The saturation field of a Heisenberg magnet on an infinite decorated chain of five sites per cell

Site i has spin sᵢ and spin vector Sᵢ (ħ = 1). H is the sum of h over all shifts of the site numbers by multiples of 5. When −BΣᵢ Sᵢᶻ is added, the fully polarized state is a ground state exactly when B ≥ B*. Enclose B* for
  h = 4S₁·S₂ + 4S₁·S₆ + S₂·S₅ + S₃·S₄ + S₃·S₅ + S₃·S₇ + S₄·S₅ + 2S₄·S₁₀ + 4S₅·S₈, with spin 1 on sites 1 and 3; 1/2 on sites 2, 4 and 5

Bounds are rounded outwards (lower ones down, upper ones up). Percentages come from the rounded numbers as printed.

Put nᵢ = sᵢ − Sᵢᶻ ≥ 0 and let J be the couplings. Counted from the polarized state, the energy is Σ Jnᵢnⱼ + Σ (B − Σⱼ Jsⱼ)nᵢ plus the transverse exchange. With |A|² = A†A, that exchange is the cross part of W/2, where
  W = |S₁⁺ + 4S₂⁺|² + 4|S₁⁺ + S₆⁺|² + |S₂⁺ + S₅⁺|² + |S₃⁺ + S₇⁺|² + 2|S₄⁺ + S₁₀⁺|² + 4|S₅⁺ + S₈⁺|² + |S₃⁺ + S₄⁺ + S₅⁺|² + translates.
The rest of W is Σ κᵢSᵢ⁻Sᵢ⁺, and Sᵢ⁻Sᵢ⁺ = nᵢ(2sᵢ + 1 − nᵢ) ≤ 2sᵢnᵢ. Both W and Σ Jnᵢnⱼ are nonnegative and can be dropped. So no number of flips lowers the energy once B ≥ Σⱼ Jsⱼ + κᵢsᵢ at every site:
site | Σⱼ Jsⱼ | κᵢ | field
1 | 10 | 1 + 4 + 4 = 9 | 19
2 | 11/2 | 16 + 1 + 1 = 18 | 29/2
3 | 7/2 | 1 + 4 + 1 = 6 | 19/2
4 | 5/2 | 2 + 1 = 3 | 4
5 | 7 | 1 + 2 + 4 + 1 = 8 | 11
So B* ≤ 19.

One magnon, made by Σ uᵢSᵢ⁻, lowers the energy if B < Σ Jsᵢsⱼ(uᵢ − uⱼ)²/Σ sᵢuᵢ². With u = (3, −1, 0, 0, 0), changing sign from cell to cell,
  B* ≥ [2·4² + 4·6² + (3/4)·1²]/[3² + (1/2)·1²] = 707/38 ≥ 18.6052.

Hence 18.6052 ≤ B* ≤ 19, a gap of 2.1% of the lower bound.